A one-dimensional mixture of two Bose gases and one Fermi gas with contact repulsion

Spinless particles fill an infinite line, with ħ = 1, total density 1 and pair potentials λc δ(x − x′). We bound the ground-state energy per particle, E, at λ = 0.05, 0.2, 1 and 5.

Species | Density | Mass | c with A | c with B | c with C
A (boson) | 0.3 | 1 | 8 | 2 | 2
B (boson) | 0.5 | 2 | 2 | 8 | 1
C (fermion) | 0.2 | 2 | 2 | 1 | –

Bounds on E and e(γ) are rounded outwards (lower ones down, upper ones up). Gaps come from the printed numbers.

A Lieb–Liniger gas of density n, inverse mass μ and coupling g has the energy density μn³e(γ)/2, with γ = g/(μn). Here e rises from γ at weak coupling to π²/3, and is enclosed from its integral equation, at the unrounded γ. The lowest state of any symmetry is bosonic, so this is a lower bound for any set of species that share μ and g. Split H into such pieces, where the μ's of those that hold a species add to at most its 1/mass, and the g's of those that hold a pair to at most its λc. The pieces' energies add to a lower bound. Like fermions never meet, so their coupling counts as ∞.

λ | Piece | n | μ | g | γ | e(γ) ≥ | Energy
0.05 | ABC | 1 | 0.085 | 0.05 | 0.588 | 0.4189 | 0.01780
0.05 | AB | 0.8 | 0.092 | 0.05 | 0.679 | 0.4711 | 0.01110
0.05 | AC | 0.5 | 0.065 | 0.05 | 1.54 | 0.8778 | 0.00357
0.05 | A | 0.3 | 0.758 | 0.25 | 1.10 | 0.6868 | 0.00703
0.05 | B | 0.5 | 0.323 | 0.3 | 1.86 | 0.9997 | 0.02018
0.05 | C | 0.2 | 0.35 | ∞ | ∞ | 3.289 | 0.00460
So E ≥ 0.0642.
0.2 | ABC | 1 | 0.13 | 0.2 | 1.54 | 0.8778 | 0.0571
0.2 | AB | 0.8 | 0.11 | 0.2 | 2.27 | 1.141 | 0.0321
0.2 | AC | 0.5 | 0.17 | 0.2 | 2.35 | 1.166 | 0.0124
0.2 | A | 0.3 | 0.59 | 1 | 5.65 | 1.869 | 0.0149
0.2 | B | 0.5 | 0.26 | 1.2 | 9.23 | 2.253 | 0.0366
0.2 | C | 0.2 | 0.2 | ∞ | ∞ | 3.289 | 0.0026
So E ≥ 0.155.
1 | ABC | 1 | 0.29 | 1 | 3.45 | 1.463 | 0.2121
1 | AB | 0.8 | 0.21 | 1 | 5.95 | 1.912 | 0.1028
1 | AC | 0.5 | 0.21 | 1 | 9.52 | 2.275 | 0.0299
1 | A | 0.3 | 0.29 | 5 | 57.5 | 3.072 | 0.0120
So E ≥ 0.356. Unused coupling: BB 6.
5 | ABC | 1 | 0.41 | 5 | 12.2 | 2.445 | 0.5012
5 | AB | 0.8 | 0.085 | 5 | 73.5 | 3.118 | 0.0678
5 | AC | 0.5 | 0.085 | 5 | 118 | 3.180 | 0.0169
5 | A | 0.3 | 0.42 | 25 | 198 | 3.224 | 0.0183
5 | B | 0.5 | 0.005 | 30 | 12000 | 3.288 | 0.0010
5 | C | 0.2 | 0.005 | ∞ | ∞ | 3.289 | 0.0001
So E ≥ 0.605.

From above, a group of species shares one Lieb–Liniger wavefunction, with μ averaged over its particles and g over its pairs. Groups that overlap are independent, and add the mean field λc n n′ for each two of their species. Separate domains divide the line; n is then the density inside one, and its energy is weighted by its share.

λ | Group | Domain (share) | n | μ | g | γ | e(γ) ≤ | Energy
0.05 | A | 1 (1) | 0.3 | 1 | 0.4 | 1.33 | 0.7925 | 0.01070
0.05 | B | 1 (1) | 0.5 | 0.5 | 0.4 | 1.60 | 0.9024 | 0.02820
0.05 | C | 1 (1) | 0.2 | 0.5 | ∞ | ∞ | 3.290 | 0.00658
Mean field adds 0.02600, so E ≤ 0.0715.
0.2 | A | 1 (1) | 0.3 | 1 | 1.6 | 5.33 | 1.823 | 0.0246
0.2 | B | 1 (1) | 0.5 | 0.5 | 1.6 | 6.40 | 1.972 | 0.0616
0.2 | C | 1 (1) | 0.2 | 0.5 | ∞ | ∞ | 3.290 | 0.0066
Mean field adds 0.1040, so E ≤ 0.197.
1 | A | 1 (0.38) | 15/19 | 1 | 8 | 10.1 | 2.321 | 0.2170
1 | B | 2 (0.62) | 25/31 | 0.5 | 8 | 19.8 | 2.721 | 0.2212
1 | C | 2 (0.62) | 10/31 | 0.5 | ∞ | ∞ | 3.290 | 0.0171
Mean field adds 0.1613, so E ≤ 0.617.
5 | A | 1 (0.35) | 6/7 | 1 | 40 | 46.7 | 3.026 | 0.3335
5 | B | 2 (0.46) | 25/23 | 0.5 | 40 | 73.6 | 3.119 | 0.4606
5 | C | 3 (0.19) | 20/19 | 0.5 | ∞ | ∞ | 3.290 | 0.1823
So E ≤ 0.977.

Method | λ = 0.05 | λ = 0.2 | λ = 1 | λ = 5
E ≥, pieces of one species (0.02 s per λ) | 0.0454 | 0.092 | 0.136 | 0.149
E ≥, pieces of up to two species (0.05 s) | 0.0632 | 0.150 | 0.309 | 0.454
E ≥, pieces of up to three species (0.07 s) | 0.0642 | 0.155 | 0.356 | 0.605
E ≤, all independent | 0.0715 | 0.197 | 0.657 | 2.750
E ≤, one group | 1.0693 | 1.070 | 1.070 | 1.070
E ≤, all apart | 0.1970 | 0.442 | 0.803 | 0.977
E ≤, best grouping | 0.0715 | 0.197 | 0.617 | 0.977
best gap/upper bound | 10% | 21% | 42% | 38%